Whole electrons as constraints: carbon monosulfide (CS) as its bond stretches, (10e, 8o)

The bond length is set to r = 1.54, 3.1, 3.9 and 4.9 Å. At each point H is the Coulomb Hamiltonian of 10 electrons in the 8 active orbitals of a ¹A₁ CASSCF/cc-pVDZ solution, with 6 inner orbitals (4 a₁, 1 b₁, 1 b₂) kept full. This finite model is defined by its integrals in double precision, and its lower bounds say nothing about the continuum.

The active orbitals are rotated to diagonalize their Löwdin population on one side of the bond, A (C), assigned to A if that exceeds ½, and made natural within each side. At 4.9 Å, A has orbitals 1, 2, 3 and 4 of these (C2v labels):
1 (a₁): C 2sσ
2 (b₁): C 2pπ
3 (b₂): C 2pπ
4 (a₁): C 2pσ
5 (a₁): S 3sσ
6 (a₁): S 3pσ
7 (b₁): S 3pπ
8 (b₂): S 3pπ

E(r) is H's lowest singlet eigenvalue, in millihartree (mEh) from −435.435 hartree, and the stretching energy is E(4.9 Å) − E(1.54 Å). Do the density-matrix lower bounds share out fractions of an electron, and what does it buy to forbid that?

Energy bounds are rounded outwards (lower ones down, upper ones up). The gaps and percentages that follow come from the printed numbers.

⟨H⟩ is linear in the one- and two-electron density matrices (the moments), so its minimum under conditions that every state obeys is a lower bound, here certified in interval arithmetic. The minimizing moments are called the optimum. With annihilators a, occupations n = a†a and their total N, ⟨B†B⟩ ≥ 0 for any linear combination B of monomials aa (D), a†a† (Q) or a†a (G). For aaa (T1) or a†aa (T2), the three-electron terms cancel in ⟨B†B + BB†⟩ ≥ 0. The moments are spin-invariant, and obey the sum rules ⟨X(N − 10)⟩ = ⟨XS_z⟩ = 0 for X = 1 or a†a.

A count K, meaning a sum of occupations with integer coefficients, has integer eigenvalues, so ⟨(K − j)(K − j − 1)⟩ ≥ 0 for every whole j. This cut is linear in the moments. It says that if ⟨K⟩ has the fractional part f, then K's variance is at least f(1 − f), where G only asks for 0.

Full CI gives a numerically exact trial state Ψ, and a stretching energy of 240.487 mEh. Each lower bound below is followed by its gap to the trial energy, as a share of that. N_A counts the active electrons on A, and is listed by its mean and variance (rounded and uncertified). A ! marks a variance that no state could have.
r | E ≤ | N_A in Ψ | E ≥ by DQG | its N_A | E ≥ by DQG+T1+T2 | its N_A
1.54 Å | 0.249 | 4.392, 0.755 | −10.03 (4.3%) | 4.399, 0.711 | −0.444 (0.29%) | 4.394, 0.749
3.1 Å | 229.61 | 4.000, 0.077 | 212.34 (7.2%) | 3.988, 0.087 | 225.74 (1.6%) | 3.996, 0.081
3.9 Å | 239.812 | 4.003, 0.004 | 234.12 (2.4%) | 3.973, 0.006 ! | 239.632 (0.075%) | 3.983, 0.004 !
4.9 Å | 240.736 | 4.000, 0.000 | 235.77 (2.1%) | 3.979, 0.000 ! | 240.704 (0.013%) | 3.991, 0.000 !
So at 4.9 Å, DQG and DQG+T1+T2 share the charge between the sides as no state or mixture of states could.

At 4.9 Å, Ψ has the leading weights |21102211⟩ 0.977, |01122211⟩ 0.023 (digits are occupations), and the mean occupations 1.95, 1.00, 1.00, 0.05, 2.00, 2.00, 1.00, 1.00. The DQG optimum has 1.93, 0.99, 0.99, 0.07, 2.00, 2.00, 1.01, 1.01. A search over coefficients 0 and ±1 now adds, at first one at a time, cuts that are violated by over 0.001 (n with no arrow counts both spins). Each line describes the optimum under the cuts above it, only the first few are shown, and a sum marked ≈ was taken before rounding. From DQG, each line's cut is the best of up to six tried, except an opening one for N_A.

From DQG, where E ≥ 235.77:
K = N_A = n₁ + n₂ + n₃ + n₄ has the mean 1.928 + 0.989 + 0.989 + 0.071 ≈ 3.979 and, from its terms' variances and covariances, the variance 0.137 + 0.048 + 0.048 + 0.135 + 2(−0.001 − 0.001 − 0.134 − 0.046 − 0.001 − 0.001) ≈ 0.000, below 0.979×0.021 = 0.021 (in Ψ, 4.000 and 0.000). Imposing ⟨(K − 3)(K − 4)⟩ ≥ 0 gives E ≥ 235.93, with 3.2% of the gap closed.
K = n₂↓ + n₃↓ + n₇↓ − n₁↓ − n₄↓ has the mean 0.501 and the variance 0.210, below 0.501×0.499 = 0.250 (in Ψ, 0.500 and 0.250). Imposing ⟨K(K − 1)⟩ ≥ 0 gives E ≥ 235.95, with 3.6% of the gap closed so far.
K = n₂↓ + n₃↓ + n₆↓ + n₈↓ − n₁↓ − n₄↓ has the mean 1.495 and the variance 0.180, below 0.495×0.505 = 0.250 (in Ψ, 1.500 and 0.251). Imposing ⟨(K − 1)(K − 2)⟩ ≥ 0 gives E ≥ 236.10, with 6.6% of the gap closed so far.
K = n₁↑ + n₂↓ + n₃↓ + n₄↓ + n₆↓ + n₇↓ + n₈↓ − n₁↓ − n₂↑ − n₃↑ − n₄↑ − n₆↑ − n₇↑ has the mean 0.501 and the variance 0.206, below 0.501×0.499 = 0.250 (in Ψ, 0.500 and 0.250). Imposing ⟨K(K − 1)⟩ ≥ 0 gives E ≥ 236.41, with 13% of the gap closed so far.
K = n₁↑ + n₂↓ + n₃↓ + n₄↓ + n₆↓ + n₇↓ + n₈↓ − n₁↓ − n₂↑ − n₃↑ − n₄↑ − n₈↑ has the mean 1.496 and the variance 0.178, below 0.496×0.504 = 0.250 (in Ψ, 1.500 and 0.250). Imposing ⟨(K − 1)(K − 2)⟩ ≥ 0 gives E ≥ 236.51, with 15% of the gap closed so far.

From DQG+T1+T2, where E ≥ 240.704:
K = N_A = n₁ + n₂ + n₃ + n₄ has the mean 3.9911 and the variance 0.0002, below 0.9911×0.0089 = 0.0088 (in Ψ, 4.0002 and 0.0002). Imposing ⟨(K − 3)(K − 4)⟩ ≥ 0 gives E ≥ 240.731, with 84% of the gap closed.

At 3.1 Å, the orbitals are 1 [C 2sσ, a₁], 2 [C 2pσ, a₁], 3 [C 2pπ, b₁], 4 [C 2pπ, b₂], 5 [S 3sσ, a₁], 6 [S 3pπ, b₁], 7 [S 3pπ, b₂] and 8 [S 3pσ, a₁], with the first 4 on A. Ψ has the leading weights |21102121⟩ 0.302, |21012211⟩ 0.302, |20112112⟩ 0.296, |21112111⟩ 0.025, and the mean occupations 1.96, 0.69, 0.68, 0.68, 2.00, 1.34, 1.34, 1.33. The DQG optimum has 1.92, 0.70, 0.68, 0.68, 2.00, 1.34, 1.34, 1.33.

From DQG, where E ≥ 212.34:
K = n₆ + n₇ has the mean 1.343 + 1.343 ≈ 2.686 and, from its terms' variances and covariances, the variance 0.226 + 0.226 + 2(−0.135) ≈ 0.181, below 0.686×0.314 = 0.215 (in Ψ, 2.673 and 0.231). Imposing ⟨(K − 2)(K − 3)⟩ ≥ 0 gives E ≥ 212.58, with 1.4% of the gap closed.
K = n₁↑ + n₂↓ + n₃↓ + n₄↓ + n₅↓ + n₆↓ + n₇↓ + n₈↓ − n₁↓ − n₂↑ − n₃↑ − n₄↑ − n₇↑ − n₈↑ has the mean 1.675 and the variance 0.193, below 0.675×0.325 = 0.219 (in Ψ, 1.667 and 0.230). Imposing ⟨(K − 1)(K − 2)⟩ ≥ 0 gives E ≥ 212.74, with 2.3% of the gap closed so far.
K = n₁↑ + n₇↑ − n₁↓ has the mean 0.672 and the variance 0.196, below 0.672×0.328 = 0.220 (in Ψ, 0.668 and 0.224). Imposing ⟨K(K − 1)⟩ ≥ 0 gives E ≥ 213.50, with 6.7% of the gap closed so far.
K = n₁↑ + n₈↑ − n₁↓ has the mean 0.652 and the variance 0.201, below 0.652×0.348 = 0.227 (in Ψ, 0.664 and 0.225). Imposing ⟨K(K − 1)⟩ ≥ 0 gives E ≥ 214.85, with 15% of the gap closed so far.
K = n₁↑ + n₆↑ − n₁↓ has the mean 0.6804 and the variance 0.2085, below 0.6804×0.3196 = 0.2175 (in Ψ, 0.6683 and 0.2236). Imposing ⟨K(K − 1)⟩ ≥ 0 gives E ≥ 215.68, with 19% of the gap closed so far.

The lower bounds after up to 93 such cuts each (at most 12 a round), with the share of each gap that the cut for N_A alone closes, and that all of them close (– if the search found none violated by over 0.001 at the start, or there was no gap):
r | DQG and cuts | N_A alone | all cuts | DQG+T1+T2 and cuts | N_A alone | all cuts
1.54 Å | −10.03 (4.3%) | – | 0% | −0.444 (0.29%) | – | –
3.1 Å | 215.83 (5.7%) | – | 20% | 225.74 (1.6%) | – | –
3.9 Å | 238.600 (0.50%) | 2.6% (E ≥ 234.27) | 79% | 239.776 (0.015%) | 28% (E ≥ 239.683) | 80%
4.9 Å | 240.525 (0.088%) | 3.2% (E ≥ 235.93) | 96% | 240.731 (0.0021%) | 84% (E ≥ 240.731) | 84%

At 4.9 Å, DQG with cuts (11 s, the whole search included) is still looser than DQG+T1+T2 without (2.9 s). In this orbital space the stretching energy is at least 235.77 − 0.249 = 235.521 mEh by DQG, and at least 240.731 − 0.249 = 240.482 by DQG+T1+T2 and cuts.